A moment hierarchy for spins 1/2 on an elongated hexagonal gyrobicupola

All 36 sites have spin s = 1/2. H = Σ J Sᵢ·Sⱼ over 72 bonds:
J = 1 on the path 1–2–…–12, the path 13–14–…–24, the path 25–26–…–30, the path 31–32–…–36, 1–12, 1–13, 1–25, 2–14, 2–25, 3–15, 3–26, 4–16, 4–26, 5–17, 5–27, 6–18, 6–27, 7–19, 7–28, 8–20, 8–28, 9–21, 9–29, 10–22, 10–29, 11–23, 11–30, 12–24, 12–30, 13–24, 13–36, 14–31, 15–31, 16–32, 17–32, 18–33, 19–33, 20–34, 21–34, 22–35, 23–35, 24–36, 25–30, 31–36
It has 6.9×10¹⁰ states and 24 site symmetries. Enclose its ground-state energy E₀.

Bounds are rounded outwards (lower ones down, upper ones up). Gaps and percentages come from the printed bounds.

Luttinger–Tisza. As a matrix, J + diag(μ) ⪰ 0 for μ = 3 on {1…24} and 2.75 on {25…36}. Then H + ½Σ μSᵢ² is a sum of squares, and E₀ ≥ −½Σ μ s(s+1) = −½(24×3×0.75 + 12×2.75×0.75) ≥ −39.375. With s² instead, unentangled states have ⟨H⟩ ≥ −13.125.

Or split H into solvable pieces and their symmetry images, and add up the minima. S(A) sums the spins on the sites A:
  0.5 S₁·S(2,12,13,25) ≥ −0.5×(1/2)×(2 + 1) = −0.75 [24 images]
  0.5 S₂₅·S(1,2,26,30) ≥ −0.5×(1/2)×(2 + 1) = −0.75 [12 images]
Pairs in several pieces get their full J: 2×0.5 = 1 on 1–2, 1–12, 1–13, 1–25, 25–26 (and pairs equivalent by symmetry). So E₀ ≥ −24×0.75 − 12×0.75 = −27. Luttinger–Tisza's optimum would make 0.5 S₁·S(2,12,13,25) ≈ −1.13, below its minimum.

Singlets on 1–25, 2–14, 3–26, 4–16, 5–27, 6–18, 7–28, 8–20, 9–29, 10–22, 11–30, 12–24, 13–36, 15–31, 17–32, 19–33, 21–34, 23–35 give E₀ ≤ −18×0.75 = −13.5.

Matrix-product states of spin 0 keeping 10, 30, 100 and 300 multiplets (54 s) certify E₀ ≤ −19.331, −20.231, −20.607 and −20.659. From below, minimize ⟨H⟩ over moments that obey ⟨O†O⟩ ≥ 0 for O in a growing span of operators, and two commutator conditions that any ground state meets. Quadratics are Sᵢ·Sⱼ, Sᵢ×Sⱼ and the symmetric traceless tensors SᵢᵃSⱼᵇ. Gaps are relative to the best trial energy, −20.659:
  the identity and the 36 spins, which is Luttinger–Tisza with the best μ (36 moments, <0.1 s): E₀ ≥ −39.375, gap 91%
  + quadratics on the 72 bonds (387 moments, 0.4 s): E₀ ≥ −22.343, gap 8.2%
  + ⟨[H, Sᵢ·Sⱼ×Sₖ]⟩ = 0 on connected sites, where it needs no new moments (387 moments, 0.3 s): no equation qualifies yet, so no gain
  + ⟨[O†, [H, O]]⟩ ≥ 0 on bonds (396 moments, 0.7 s): E₀ ≥ −22.092, gap 6.9%
So −0.6137 ≤ E₀/36 ≤ −0.5738. Entanglement gains at least −13.125 + 20.659 = 7.534, and the enclosure's width, 1.433, is 19% of that.

The quadratics gain 17.032 in reaching −22.343. That bound barely changes without Sᵢ·Sⱼ, falls to −24.400 (12% of the gain lost) without Sᵢ×Sⱼ and barely changes without the tensors.

Uncertified mean ⟨Sᵢ·Sⱼ⟩ in the last relaxation (trial state in brackets), for 168 of the 630 pairs:
  distance 1: −0.225 (−0.292) on 12 pairs like 1–2, −0.402 (−0.345) on 12 pairs like 1–12, −0.410 (−0.439) on 12 pairs like 1–13, −0.201 (−0.109) on 24 pairs like 1–25, −0.403 (−0.428) on 12 pairs like 25–26
  distance 2: 0.087 (0.112) on 24 pairs like 1–3, 0.201 (0.191) on 24 pairs like 1–14
  distance 3: −0.120 (−0.092) on 12 pairs like 1–4
  distance 4: 0.110 (0.064) on 24 pairs like 1–5
  distance 5: 0.030 (0.032) on 12 pairs like 1–7
The pieces' gap of 31% arises as the trial state's unrounded correlations give 0.5 S₁·S(2,12,13,25) ≈ −0.59 against −0.75 and 0.5 S₂₅·S(1,2,26,30) ≈ −0.54 against −0.75.

With ⟨H⟩ at most the trial energy, quadratics and commutators certify that in any ground state ⟨Sᵢ·Sⱼ⟩, averaged over the 24 pairs like 1–25, is in [−0.357, −0.029], out of [−0.75, 0.25]. Likewise S(S+1) ≤ 43.1, so the total spin is at most 6.